A two-dimensional exciton near a dielectric interface

At the distance d = 3 begins a medium with 1/3 times the permittivity, so v = 1/r + 0.5/√(r² + 36). In excitonic units the relative motion in the continuum plane has H = −½∇² + V, with V = −v. Enclose E, the lowest level with angular momentum m = 0.

Bounds are rounded outwards (lower ones down, upper ones up), and coefficients so as to lower each tangent and raise the parabola. Gaps and percentages come from the printed numbers.

Near 0, v ≈ 1/r + 1/12, and far out v ≈ 1.5/r − 9/r³. Since V ≥ −1.5/r, the Coulomb level with no nodes, n = 1/2, gives E ≥ −1.5²/(2·0.5²) = −9/2. V is convex in 1/r, so it lies above its tangent at r = 0.25, −0.084 − 1.001/r. Hence E ≥ −0.084 − 1.001²/(2·0.5²) ≥ −2.089. V is concave in r², so it lies below the parabola −1.583 + 0.5012r² that touches at r = 1. Its frequency is ω = √1.0024, so E ≤ −1.583 + ω ≤ −0.581.

The positive function ψ = (r + 28)^(0.448) exp(−2.016r) has
  Hψ/ψ = V − 2.032128 + 1/r + 0.911168/(r + 28) + 0.123648/(r + 28)².
Interval arithmetic shows that this exceeds −2.09 everywhere, so by Barta's theorem E does too.
Some values, each from the unrounded v:
r | r·v | V | tangent | parabola | Hψ/ψ
0.01 | 1.00 | −100 | −100 | −1.58 | −2.083
0.05 | 1.00 | −20.1 | −20.1 | −1.58 | −2.083
0.1 | 1.01 | −10.1 | −10.1 | −1.58 | −2.083
0.2 | 1.02 | −5.08 | −5.09 | −1.56 | −2.083
0.4 | 1.03 | −2.58 | −2.59 | −1.50 | −2.083
0.5 | 1.04 | −2.08 | −2.09 | −1.46 | −2.083
0.8 | 1.07 | −1.33 | −1.34 | −1.26 | −2.083
1 | 1.08 | −1.08 | −1.09 | −1.08 | −2.083
2 | 1.16 | −0.579 | −0.585 | 0.422 | −2.081

Temple's E ≥ ⟨H⟩ − variance/(ρ − ⟨H⟩) needs a floor ρ under all but one level of m = 0. The tangent at r = 2.2, with n = 3/2, gives −0.069 − 1.021²/(2·1.5²) ≥ −0.3007. That is used as ρ. The trial φ = exp(−2r) has Hφ = (−2)exp(−2r) + (V + 1/r)φ, so ⟨H⟩ ≈ 2.0000 − 4.0829 = −2.0829, the first term being kinetic, with variance 3.89e-7. Subtracting 3.89e-7/1.78 gives E ≥ −2.083.

Lehmann's and Ritz's bounds from (1 + (α − 2)r)exp(−αr), with a geometric sequence of α chosen afresh in each row. The moments (uncertified) are Ritz's, and the variance is that of the mixture with the highest Temple bound. Gaps are relative to the binding at the best upper bound.
functions | first α | ratio | ⟨r⟩ | ⟨v⟩ | variance | lower | upper | gap/binding | seconds, given the α
1 | 2 | – | 0.500 | 4.08 | 3.9e-7 | −2.08291021 | −2.08290998 | 1.1e-7 | 0.02

So −2.08291021 ≤ E ≤ −2.08290998. Relative to the binding energy, the earlier lower bounds fall short of the best upper one by 116% (Coulomb), 0.29% (tangent) and 0.34% (Barta).

Varying d:
d | tangent | parabola | lower | upper
1.05 | −2.239 | −0.715 | −2.2296 | −2.2295
2.1 | −2.124 | −0.614 | −2.1179 | −2.1178
3 | −2.089 | −0.581 | −2.0830 | −2.0829
4.2 | −2.065 | −0.558 | −2.0594 | −2.0593
8.4 | −2.035 | −0.528 | −2.0298 | −2.0297